Beyond T2 with three-electron density matrices: HSAl, (8e, 7o)

The model geometry is Cs, with these bond lengths in Å: Al–S 2.25; S–H 1.35. Angle: H–S–Al 90°. H is the Coulomb Hamiltonian of 8 electrons in the 7 natural orbitals of a ¹A′ CASSCF/def2-SVP solution, with 11 inner orbitals (9 a′, 2 a″) kept full. This finite model is defined by its integrals in double precision, and its lower bounds say nothing about the continuum.

Orbitals (Cs labels; main atomic weights):
1 (a′): on S; S 3s 69%, S 3p 26%
2 (a″): S 3pπ
3 (a′): σ(S–H); S 3p 56%, H 1s 40%
4 (a′): on Al; Al 3s 81%, Al 3p 17%
5 (a′): Al 3p
6 (a″): Al 3pπ
7 (a′): σ*(S–H); H 1s 50%, S 3p 41%

The determinant Φ with occupations |2222000⟩ lies at −639.8493 hartree. E is H's lowest singlet eigenvalue, in millihartree (mEh) from there, and −E will be called the correlation energy. How much of the gap that the two-electron conditions leave do the four three-electron conditions close, and which of them matter?

Energy bounds are rounded outwards (lower ones down, upper ones up). The gaps and percentages that follow come from the printed numbers.

⟨H⟩ is linear in the one- and two-electron density matrices (the moments), so its minimum under conditions that every state obeys is a lower bound, here certified in interval arithmetic. The minimizing moments are called the optimum. With annihilators a, occupations n = a†a and their total N, ⟨B†B⟩ ≥ 0 for any linear combination B of monomials aa (D), a†a† (Q) or a†a (G). For aaa (T1) or a†aa (T2), the three-electron terms cancel in ⟨B†B + BB†⟩ ≥ 0. The moments are spin-invariant, and obey the sum rules ⟨X(N − 8)⟩ = ⟨XS_z⟩ = 0 for X = 1 or a†a.

Full CI (260 ¹A′ functions) gives a state Ψ with the leading weights |2222000⟩ 0.930, |2220200⟩ 0.031, |2220020⟩ 0.025, |2202002⟩ 0.011, |0222002⟩ 0.00053, |2200202⟩ 0.00038. Ψ proves E ≤ −46.2525 and is numerically exact, so a lower bound's gap to that is its own slack. With two-electron moments alone:
conditions | E ≥ | gap | gap over −E | seconds
DQG | −48.63 | 2.3775 | 5.1% | 0.4
DQG+T1 | −46.719 | 0.4665 | 1.0% | 0.7
DQG+T1+T2 | −46.2910 | 0.0385 | 0.083% | 3.0

T1 and T2 each ask only that a sum of two squares be positive. With three-electron moments as further unknowns, each square can be held positive alone: ⟨B†B⟩ ≥ 0 for B of type aaa (D3) and a†a†a† (Q3), which add up to T1, and a†aa (E3) and a†a†a (F3), which add up to T2. The sum rules, now also with X = a†a†aa, tie the 56 electron triples to the 28 pairs. The unknowns grow from 365 to 3,903, and the new conditions are matrices of these sizes, by spatial symmetry.
operators | a′ | a″
D3, Q3, spin 1/2 | 60 | 52
D3, Q3, spin 3/2 | 15 | 20
E3, F3, spin 1/2 | 185 | 158
E3, F3, spin 3/2 | 75 | 72

Each line below adds some of them to DQG+T1+T2. An eigenvalue is the least value of a condition's mean square over B with coefficients of norm 1, and the last column has those below −10⁻⁵ of the conditions left out, at the optimum found. That optimum is uncertified. Its three-electron moments do not enter ⟨H⟩ and need not be unique, so one violated inequality can sometimes be mended at no cost, even where the whole condition cannot.
added | E ≥ | gap over −E | share of the DQG+T1+T2 gap closed | seconds | eigenvalues
D3 and Q3 | −46.2903 | 0.082% | 1.8% | 77 | E3 −0.00052, F3 −0.00041
E3 | −46.2711 | 0.040% | 52% | 60 | Q3 −0.00015, F3 −0.00019
F3 | −46.2631 | 0.023% | 72% | 71 | D3 −0.00002, Q3 −0.00001, E3 −0.00007
E3 and F3 | −46.2538 | 0.0028% | 97% | 80 | –
all four | −46.2536 | 0.0024% | 97% | 85 | –

With D3 and Q3, the optimum violates E3, for example on orbitals 2 [S 3pπ], 5 [Al 3p] and 6 [Al 3pπ]. Take B₁ = a†₆↓a₅↓a₂↑, B₂ = a†₅↑a₆↑a₂↑ and B₃ = a†₂↓a₆↑a₅↓.
rounded mean of | Ψ | optimum
B₁†B₁ = n₂↑n₅↓(1−n₆↓) = n₂↑n₅↓ − n₂↑n₅↓n₆↓ | 0.03160 | 0.03165
B₂†B₂ = n₂↑(1−n₅↑)n₆↑ | 0.02562 | 0.02561
B₃†B₃ = (1−n₂↓)n₅↓n₆↑ | 0.00002 | 0.00002
B₁†B₂ = n₂↑a†₅↑a†₅↓a₆↓a₆↑ | 0.02825 | 0.02825
B₁†B₃ = n₅↓a†₂↑a†₂↓a₆↓a₆↑ | −0.00059 | −0.00045
B₂†B₃ = n₆↑a†₂↑a†₂↓a₅↓a₅↑ | −0.00053 | −0.00075
For B = 4B₁ − 5B₂ − 9B₃, the last column gives ⟨B†B⟩ = 16×0.03165 + 25×0.02561 + 81×0.00002 − 40×0.02825 + 72×0.00045 − 90×0.00075 = −0.01683, against 0.01250 in Ψ. T2 lets this pass, because the optimum's ⟨BB†⟩ is about 77, which makes up for it. Imposing this 3×3 block alone gains next to nothing.

With E3, the optimum violates F3, for example on orbitals 1 [on S], 2 [S 3pπ], 3 [σ(S–H)] and 4 [on Al]. Take B₁ = a†₂↑a†₄↑a₁↑ and B₂ = a†₁↓a†₃↑a₂↓.
rounded mean of | Ψ | optimum
B₁†B₁ = n₁↑(1−n₂↑)(1−n₄↑) = n₁↑ − n₁↑n₂↑ − n₁↑n₄↑ + n₁↑n₂↑n₄↑ | 0.000047 | 0.000049
B₂†B₂ = (1−n₁↓)n₂↓(1−n₃↑) | 0.000037 | 0.000029
B₁†B₂ = a†₁↑a₄↑a₂↑a†₁↓a†₃↑a₂↓ = −a†₁↑a†₁↓a†₃↑a₄↑a₂↓a₂↑ | 0.000000 | −0.000062
In the last column the cross term's size exceeds the Cauchy–Schwarz limit √(0.000049×0.000029) = 0.000038. For B = B₁ + B₂, ⟨B†B⟩ = 0.000049 + 0.000029 − 2×0.000062 = −0.000046, against 0.000084 in Ψ. T2 lets this pass, because the optimum's ⟨BB†⟩ is about 0.0016, which makes up for it. Imposing this 2×2 block alone gains next to nothing.

The optima can be compared with Ψ. In this selection, n with no arrow counts both spins.
rounded mean of | Ψ | all four | DQG+T1+T2 | DQG
n₁ | 1.999 | 1.999 | 1.998 | 1.998
n₂ | 1.998 | 1.998 | 1.998 | 1.991
n₃ | 1.976 | 1.976 | 1.975 | 1.973
n₄ | 1.886 | 1.886 | 1.886 | 1.890
n₅ | 0.063 | 0.063 | 0.064 | 0.066
n₆ | 0.052 | 0.052 | 0.052 | 0.056
n₇ | 0.026 | 0.026 | 0.026 | 0.027
a†₅↑a†₅↓a₄↓a₄↑ | −0.172 | −0.172 | −0.172 | −0.175
a†₆↑a†₆↓a₄↓a₄↑ | −0.155 | −0.155 | −0.155 | −0.155
a†₇↑a†₇↓a₃↓a₃↑ | −0.107 | −0.107 | −0.107 | −0.108

So −46.2536 ≤ E ≤ −46.2525. The three-electron conditions divide the gap by about 0.0385/0.0011 = 35, for 28 times the run time.